Two-electron density-matrix bounds for triplet NiN⁺ at 1.9 Å, (12e, 9o)

The bond is stretched from 1.59 to 1.9 Å. H is the Coulomb Hamiltonian of 12 electrons in the 9 natural orbitals of a ³B₂ CASSCF/cc-pVDZ solution, with 11 inner orbitals (7 a₁, 2 b₁, 2 b₂) kept full. This finite model is defined by its integrals in double precision, and its lower bounds say nothing about the continuum.

Orbitals (C2v labels; main atomic weights):
1 (a₁): N 2sσ
2 (b₂): Ni 3dπ
3 (a₂): Ni 3dδ
4 (a₁): σ; N 2p 66%, Ni 4s 25%
5 (b₁): π; Ni 3d 68%, N 2p 32%
6 (a₁): Ni 3d
7 (b₂): N 2pπ
8 (b₁): π*; N 2p 68%, Ni 3d 31%
9 (a₁): σ*; Ni 4s 59%, N 2p 31%

The determinant Φ with occupations |222221100⟩ and unpaired spins up lies at −1560.7046 hartree. E is H's lowest triplet eigenvalue, in millihartree (mEh) from there, and −E will be called the correlation energy. How closely does each positivity condition bound E, and what does it forbid?

Energy bounds are rounded outwards (lower ones down, upper ones up). The gaps and percentages that follow come from the printed numbers, and are rounded down where marked ≥.

⟨H⟩ is linear in the one- and two-electron density matrices (the moments), so its minimum under conditions that every state obeys is a lower bound, here certified in interval arithmetic. The minimizing moments are called the optimum. With annihilators a, occupations n = a†a and their total N, ⟨B†B⟩ ≥ 0 for any linear combination B of monomials aa (D), a†a† (Q) or a†a (G). For aaa (T1) or a†aa (T2), the three-electron terms cancel in ⟨B†B + BB†⟩ ≥ 0. With S_z = S = 1, the sum rules are ⟨X(N↑ − 7)⟩ = ⟨X(N↓ − 5)⟩ = ⟨XS₊⟩ = 0 for X = 1 or a†a. They fix 21 ↑↑, 35 ↑↓ and 10 ↓↓ electron pairs, and 1, 8 and 6 hole pairs. The 1,279 distinct moments fill blocks of these sizes.
operators | A₁ | A₂ | B₁ | B₂
D, Q, ΔS_z = 0 | 25 | 16 | 20 | 20
D, Q, ΔS_z = ±1 | 8 | 8 | 10 | 10
G, ΔS_z = 0 | 50 | 32 | 40 | 40
G, ΔS_z = ±1 | 25 | 16 | 20 | 20
T1, ΔS_z = ±1/2 | 80 | 80 | 82 | 82
T1, ΔS_z = ±3/2 | 16 | 24 | 22 | 22
T2, ΔS_z = ±1/2 | 276 | 249 | 264 | 264
T2, ΔS_z = ±3/2 | 80 | 80 | 82 | 82

H couples Φ by V = 48 mEh to a function with occupations |222211110⟩ that lies Δ = 191 above it, so those two alone reach about Δ/2 − √(V² + Δ²/4) = −11. Full CI (858 ³B₂ functions) gives a state Ψ with the leading weights |222221100⟩ 0.319, |222211110⟩ 0.308, |222201120⟩ 0.125, |211222110⟩ 0.060, |222111111⟩ 0.039, |222011112⟩ 0.026 and occupations 1.998, 1.895, 1.891, 1.787, 1.291, 1.107, 0.997, 0.818, 0.215. With such a weight, Φ may lie well above the Hartree–Fock determinant, which would make relative gaps look smaller. Another triplet lies only about 5.8 mEh higher, so an optimum may resemble a mixture of states more than Ψ. Ψ proves E ≤ −293.93 and is numerically exact, so a lower bound's gap to that is its own slack. Among cheaper upper bounds, CISD (111 functions) gives −253, CISDT (402 functions) gives −280.1 and CISDTQ (723 functions) gives −292.59, with excitations counted by orbital occupations.

In the ladder, Pauli caps each spin orbital at one electron. An eigenvalue is the least value of a condition's mean square over B with coefficients of norm 1, and the last column has those below −10⁻⁵ of the next two conditions, at each optimum.
conditions | E ≥ | gap | gap over −E | seconds | eigenvalues
D | −17019 | 16725.07 | 5690% | 1.4 | Q −5.0, G −31
D+Pauli | −15114 | 14820.07 | 5042% | 1.4 | Q −1.0, G −9.2
DQ | −2456 | 2162.07 | 736% | 1.6 | G −1.9, T1 −0.50
DG | −419.7 | 125.77 | 43% | 1.5 | Q −0.37, T1 −0.34
DQG | −315.7 | 21.77 | 7.4% | 2.2 | T1 −0.039, T2 −0.046
DQG+T1 | −308.78 | 14.85 | 5.1% | 2.8 | T2 −0.024
DQG+T2 | −298.38 | 4.45 | 1.5% | 19 | T1 −0.0057
DQG+T1+T2 | −297.93 | 4.00 | 1.4% | 22 | –

D alone lets orbital 6 [Ni 3d] hold 5.52 electrons, and Pauli closes 11% of the D gap.

The D+Pauli optimum violates Q, for example on orbital 2 [Ni 3dπ]. For B = a†₂↑a†₂↓, B†B = (1−n₂↑)(1−n₂↓) = 1 − n₂↑ − n₂↓ + n₂↑n₂↓ has the rounded mean 0.000 in Ψ, but −0.998 in that optimum. In all, Q closes 85% of the D+Pauli gap. Imposing this inequality alone gives E ≥ −15069, or 0.4% of the gain from Q.

The DQ optimum violates G, for example on orbitals 2 [Ni 3dπ], 5 [π], 7 [N 2pπ] and 8 [π*]. Take B₁ = a†₂↓a₅↓ and B₂ = a†₇↓a₈↓.
rounded mean of | Ψ | DQ
B₁†B₁ = (1−n₂↓)n₅↓ = n₅↓ − n₂↓n₅↓ | 0.059 | 0.165
B₂†B₂ = (1−n₇↓)n₈↓ = n₈↓ − n₇↓n₈↓ | 0.206 | 0.162
B₁†B₂ = a†₅↓a₂↓a†₇↓a₈↓ = a†₅↓a†₇↓a₈↓a₂↓ | 0.013 | −1.022
In the last column the cross term's size exceeds the Cauchy–Schwarz limit √(0.165×0.162) = 0.163. For B = B₁ + B₂, ⟨B†B⟩ = 0.165 + 0.162 − 2×1.022 = −1.717, against 0.291 in Ψ. In all, G closes 99% of the DQ gap. Imposing this 2×2 block alone gains next to nothing. All of G on these 4 orbitals gives E ≥ −2449, or 0.3% of the gain from G.

The DG optimum violates Q, for example on orbital 3 [Ni 3dδ]. For B = a†₃↑a†₃↓, B†B = (1−n₃↑)(1−n₃↓) = 1 − n₃↑ − n₃↓ + n₃↑n₃↓ has the rounded mean 0.000 in Ψ, but −0.109 in that optimum. In all, Q closes 83% of the DG gap. Imposing this inequality alone gives E ≥ −414.5, or 5.0% of the gain from Q.

The DQG optimum violates T1, for example on orbitals 2 [Ni 3dπ], 5 [π] and 7 [N 2pπ]. For B = a₇↓a₅↓a₂↓ (braces are anticommutators), {B†, B} = n₂↓n₅↓n₇↓ + (1−n₂↓)(1−n₅↓)(1−n₇↓) = 1 − n₂↓ − n₅↓ − n₇↓ + n₂↓n₅↓ + n₂↓n₇↓ + n₅↓n₇↓ has the mean 0.019 in Ψ, but −0.020 in that optimum. In all, T1 closes 32% of the DQG gap. Imposing this inequality alone gains next to nothing. All of T1 on these 3 orbitals gives E ≥ −315.5, or 2.9% of the gain from T1.

The DQG optimum violates T2, for example on orbitals 4 [σ], 6 [Ni 3d] and 9 [σ*]. For B = a†₆↓a₉↑a₄↑, {B†, B} = n₄↑(1−n₆↓)n₉↑ + (1−n₄↑)n₆↓(1−n₉↑) = n₆↓ − n₄↑n₆↓ + n₄↑n₉↑ − n₆↓n₉↑ has the mean 0.032 in Ψ, but −0.018 in that optimum. In all, T2 closes 80% of the DQG gap. Imposing this inequality alone gains next to nothing. All of T2 on these 3 orbitals gives E ≥ −315.4, or 1.7% of the gain from T2.

The DQG+T1 optimum violates T2, for example on orbitals 2 [Ni 3dπ], 5 [π], 7 [N 2pπ] and 8 [π*]. Take B₁ = a†₈↑a₇↑a₂↑, B₂ = a†₅↓a₇↓a₂↑ and B₃ = a†₅↓a₇↓a₇↑.
rounded mean of | Ψ | DQG+T1
{B₁†, B₁} = n₂↑n₇↑(1−n₈↑) + (1−n₂↑)(1−n₇↑)n₈↑ = n₈↑ + n₂↑n₇↑ − n₂↑n₈↑ − n₇↑n₈↑ | 0.3920 | 0.4277
{B₂†, B₂} = n₂↑(1−n₅↓)n₇↓ + (1−n₂↑)n₅↓(1−n₇↓) | 0.1969 | 0.1520
{B₃†, B₃} = (1−n₅↓)n₇↑n₇↓ + n₅↓(1−n₇↑)(1−n₇↓) | 0.0114 | 0.0165
{B₁†, B₂} = [n₂↑ + (1−n₂↑)]a†₅↓a†₇↑a₈↑a₇↓ = a†₅↓a†₇↑a₈↑a₇↓ | −0.2494 | −0.2268
{B₁†, B₃} = [n₇↑ + (1−n₇↑)]a†₂↑a†₅↓a₈↑a₇↓ = a†₂↑a†₅↓a₈↑a₇↓ | −0.0133 | −0.0129
{B₂†, B₃} = [(1−n₅↓)n₇↓ − n₅↓(1−n₇↓)]a†₂↑a₇↑ = −(n₅↓ − n₇↓)a†₂↑a₇↑ | 0.0217 | 0.0337
For B = B₁ + 2B₂ − 3B₃, the last column gives ⟨B†B + BB†⟩ = 0.4277 + 4×0.1520 + 9×0.0165 − 4×0.2268 + 6×0.0129 − 12×0.0337 = −0.0500, against 0.1040 in Ψ. In all, T2 closes 73% of the DQG+T1 gap. Imposing this 3×3 block alone gains next to nothing. All of T2 on these 4 orbitals gives E ≥ −308.67, or 1.0% of the gain from T2.

The optima's moments, here and above, are uncertified. In this selection, n with no arrow counts both spins, and S is an orbital's spin.
rounded mean of | Ψ | DQG+T1+T2 | DQG+T1 | DQG | DQ
n₁ | 1.998 | 1.996 | 1.991 | 1.993 | 1.505
n₂ | 1.895 | 1.862 | 1.821 | 1.812 | 1.477
n₃ | 1.891 | 1.866 | 1.831 | 1.847 | 1.232
n₄ | 1.787 | 1.770 | 1.753 | 1.737 | 1.420
n₅ | 1.291 | 1.341 | 1.414 | 1.420 | 1.333
n₆ | 1.107 | 1.167 | 1.225 | 1.241 | 1.096
n₇ | 0.997 | 0.987 | 0.988 | 0.975 | 1.066
n₈ | 0.818 | 0.798 | 0.773 | 0.776 | 1.374
n₉ | 0.215 | 0.213 | 0.204 | 0.200 | 1.496
a†₈↑a†₈↓a₅↓a₅↑ | −0.231 | −0.221 | −0.220 | −0.223 | −0.002
a†₉↑a†₉↓a₄↓a₄↑ | −0.223 | −0.208 | −0.205 | −0.211 | −0.013
a†₉↑a†₉↓a₁↓a₁↑ | −0.017 | −0.018 | −0.029 | −0.026 | 0.001
S₆·S₇ | −0.127 | −0.098 | −0.063 | −0.055 | −0.206
S₇·S₈ | 0.072 | 0.071 | 0.053 | 0.064 | −0.148

So −297.93 ≤ E ≤ −293.93. CISD provably holds at least 253/315.7 ≥ 80.1% of the correlation energy by DQG, and 253/297.93 ≥ 84.9% by DQG+T1+T2.